Testing a bound from the variance for a quartic potential on the half-line

A particle on the half-line x > 0, with ψ(0) = 0, has H = −d²/dx² + V with V = 2x⁴ (ħ²/2m = 1). E₀ is its lowest energy. Writing ψ = xf(x) makes f a radial function in 3 dimensions, with ∇²f = f″ + 2f′/x and weight x². The state f = φ = e^(−2x) has mean energy η and variance σ². Let C = η − σ. Prove or refute the claim E₀ ≥ C.

Bounds are rounded outwards (lower ones down, upper ones up), and in the proof C is rounded towards E₀. Gaps and percentages come from the rounded numbers as printed.

For f = φ = e^(−2x), (H + 4)f = (2x⁴ + 4/x)φ. Averaging over the normalized φ², ⟨xⁿ⁺¹⟩/⟨xⁿ⟩ = (n + 3)/4, so ⟨1/x²⟩ = 8, ⟨1/x⟩ = 2, ⟨x³⟩ = 15/16, ⟨x⁴⟩ = 45/32 and ⟨x⁸⟩ = 14175/512. Then
  (f, (H + 4)f) = ⟨2x⁴ + 4/x⟩ = 45/16 + 8 = 173/16
  ‖(H + 4)f‖² = ⟨4x⁸ + 16x³ + 16/x²⟩ = 14175/128 + 15 + 128 = 32479/128
so η = −4 + 173/16 = 109/16 and σ² = 32479/128 − (173/16)² = 35029/256. So C = 109/16 − √(35029/256) < −4.885. Some point of the spectrum lies within σ of η, but it need not be the lowest.

For real W(x), integrating ‖f′ + Wf‖² by parts gives H = A†A + U, with A = d/dx + W and U = V + div W − W², where div W = W′ + 2W/x (it is enough to treat f that vanish near x = 0). As A†A ≥ 0, E₀ ≥ inf U, and a number lies under U if the difference can be written with no negative term. With W = ax, U = 2x⁴ − a²x² + 3a, and inf U is largest near a = 1.82. For W = 2x,
  div W = 6 and W² = 4x²
  U = 2x⁴ − 4x² + 6
  U − 4 = 2x⁴ − 4x² + 2 = 2(x² − 1)² ≥ 0
so E₀ ≥ 4. That exceeds C, so the claim is true here.

Upper bound. The mean energy of any trial state is at least E₀. The state f = e^(−ax²/2) has ⟨xⁿ⁺²⟩/⟨xⁿ⟩ = (n + 3)/(2a), and kinetic energy 3a/2. So ⟨H⟩ = 3a/2 + 15/(2a²), which has a minimum near a = 2.15, and a = 2 gives E₀ ≤ 3 + 15/8 = 39/8 = 4.875.

A more flexible state does better. Take f = (1 + 3x²/4)φ with φ = e^(−3x²/2), so that f′/φ = −9x³/4 − 3x/2. Averaging over the normalized φ², ⟨xⁿ⁺²⟩/⟨xⁿ⟩ = (n + 3)/6, so ⟨x²⟩ = 1/2, ⟨x⁴⟩ = 5/12, ⟨x⁶⟩ = 35/72 and ⟨x⁸⟩ = 35/48. Then
  norm = ⟨9x⁴/16 + 3x²/2 + 1⟩ = 15/64 + 3/4 + 1 = 127/64
  kinetic = ⟨81x⁶/16 + 27x⁴/4 + 9x²/4⟩ = 315/128 + 45/16 + 9/8 = 819/128
  potential = ⟨9x⁸/8 + 3x⁶ + 2x⁴⟩ = 105/128 + 35/24 + 5/6 = 1195/384
and E₀ ≤ (819/128 + 1195/384)/(127/64) = 1826/381 < 4.793.

So 4.000 ≤ E₀ ≤ 4.793, a gap of 17% of the zero-point energy. Numerically (uncertified) E₀ ≈ 4.7873. On the same scale the lower bound misses it by 16%, and the upper bounds 4.875 and 4.793 by 1.8% and 0.12%. C ≈ −4.8850 lies below the numerical E₀ by 202% of that scale. The next level is near 14.7, against η ≈ 6.81.